Bounds on ground-state correlations in the extended Hubbard model on the rectangular lattice at n = 1

Spin-½ electrons move on an infinite two-dimensional lattice. The bond vectors, in the lattice basis, are of two types:
  α (chains): (1,0), with t = 1, V = 3
  β (between chains): (0,1), with t = 0.5, V = 1.5
Each site has four bonds.

  H = Σ_bonds [−t T_ij + V q_i q_j] + Σ_sites (U/2) q_i²,

with T_ij = Σ_σ (c†_iσ c_jσ + h.c.) and q_i = n_i − 1. Here U = 4. There is n = 1 electron per site, and e is the ground-state energy per site. What can be proved about ⟨q(00)²⟩ and ⟨q(00) q(10)⟩ and about other local means, in any ground state averaged over the translations and point symmetries of H? Sites are named by position, so 10 is the site at (1,0).

Bounds and proved ranges are rounded outwards (lower ends down, upper ends up). Percentages and ratios come from the printed numbers.

Averaging also over spin rotations and the particle–hole symmetry changes none of the means bounded here. The state's expectation values (moments) have the given density, and obey four more kinds of constraint. Minimizing and maximizing a mean over all symmetric moments that do so is a semidefinite program, whose dual certifies the range.

Positivity: ⟨O†O⟩ ≥ 0 for every O on one bond, and for all linear combinations of the following. Operators are taken from windows: those of radius 0 to 2, counted in bonds, around the sites 00 10 20 hold 3, 11 and 23 sites. The largest supplies c_i; b_i. That of radius 1 supplies S_i; {n_i, n_i²}; c_i c_i; c†_i c_j; c_i c_j; q_i c_j; S_i c_j; c†_i c_j c_j; S_i S_j. Here a pair i, j is a bond; b_iσ = (2n_i,−σ − 1)c_iσ; S is the spin. Adjoints and all spin components are included. Positivity is also imposed for all O on the sites 00 01 10 11. These involve 727 moments and give e ≥ −2.7463.

Energy: a ground state lies below every trial state. Uncorrelated sites, filled at random so as to minimize just the on-site terms, have energy 0. A Hartree–Fock state in a doubled cell (densities that differ by up to 1.92 on equivalent sites) gives e ≤ −2.7170. Separate strips holding 5/6 of the bonds, in matrix-product states of bond dimension 50, give e ≤ −2.2510. So the moments' energy is held below −2.7170.

Stationarity: ⟨[H, O]⟩ = 0 for every number-conserving O. A search among O of low degree gave two independent equations with no new moments, raising the bound to −2.7450.

Stability: the state is a ground state of H − μN for some chemical potential μ, so ⟨O†[H − μN, O]⟩ ≥ 0. This is imposed for linear combinations of one-site operators from the window of radius 1. Particle–hole symmetry allows μ = 0, so they may add or remove particles. For Hermitian O it is the sum rule ⟨[O, [H, O]]⟩ ≥ 0:
  O = q(00) gives ⟨T(00,01)⟩ + 2⟨T(00,10)⟩ ≥ 0.

The table has the proved ranges as constraints are added, and then as some are weakened again.
constraints | ⟨q(00)²⟩ | ⟨q(00) q(10)⟩ | seconds
single bonds and energy | 0.1749 to 0.9987 | −0.999 to −0.119 | <0.1
positivity and energy | 0.9133 to 0.9800 | −0.971 to −0.876 | 5
+ stationarity | 0.9398 to 0.9713 | −0.959 to −0.908 | 6
+ stability | 0.9398 to 0.9713 | −0.959 to −0.908 | 6
no energy ceiling | 0.0076 to 0.9992 | −0.967 to 0.076 | 5
no energy ceiling and no stability | 0.0000 to 1.0000 | −0.967 to 1.000 | 4
For ⟨q(00)²⟩, stationarity narrows the range by 53%. With no ceiling it is 31 times as wide. For ⟨q(00) q(10)⟩, stationarity narrows the range by 46%. With no ceiling it is 20 times as wide, and there stability cuts 47% of the range.

With all constraints, and P_ij = c†_i↑ c†_i↓ c_j↓ c_j↑ + h.c., the proved ranges are these, beside uncertified values.
mean | bonds apart | proved range | best trial state
⟨q(00)²⟩ | 0 | 0.9398 to 0.9713 | 0.9631
⟨T(00,01)⟩ | 1 | 0.085 to 0.228 | 0.149
⟨T(00,10)⟩ | 1 | 0.289 to 0.454 | 0.351
⟨S(00)·S(01)⟩ | 1 | −0.013 to 0.005 | −0.002
⟨S(00)·S(10)⟩ | 1 | −0.023 to −0.006 | −0.012
⟨S(00)·S(20)⟩ | 2 | −0.018 to 0.017 | −0.00009
⟨S(00)·S(11)⟩ | 2 | −0.014 to 0.009 | −0.00006
⟨S(00)·S(02)⟩ | 2 | −0.022 to 0.022 | 0.000
⟨q(00) q(10)⟩ | 1 | −0.959 to −0.908 | −0.942
⟨q(00) q(01)⟩ | 1 | −0.953 to −0.882 | −0.929
⟨q(00) q(11)⟩ | 2 | 0.879 to 0.951 | 0.926
⟨q(00) q(02)⟩ | 2 | 0.843 to 0.957 | 0.926
⟨q(00) q(20)⟩ | 2 | 0.872 to 0.952 | 0.926
⟨P(00,01)⟩ | 1 | −0.101 to 0.110 | 0.003
⟨P(00,10)⟩ | 1 | −0.079 to 0.127 | 0.015

The sign of the spin correlation is antiferromagnetic for ⟨S(00)·S(10)⟩, and left open for ⟨S(00)·S(01)⟩, ⟨S(00)·S(20)⟩, ⟨S(00)·S(11)⟩ and ⟨S(00)·S(02)⟩. The ranges prove, for instance, ⟨T(00,10)⟩ > ⟨T(00,01)⟩. The energy itself is known to 1.0% of the 2.7170 gained over the uncorrelated sites: −2.7450 ≤ e ≤ −2.7170.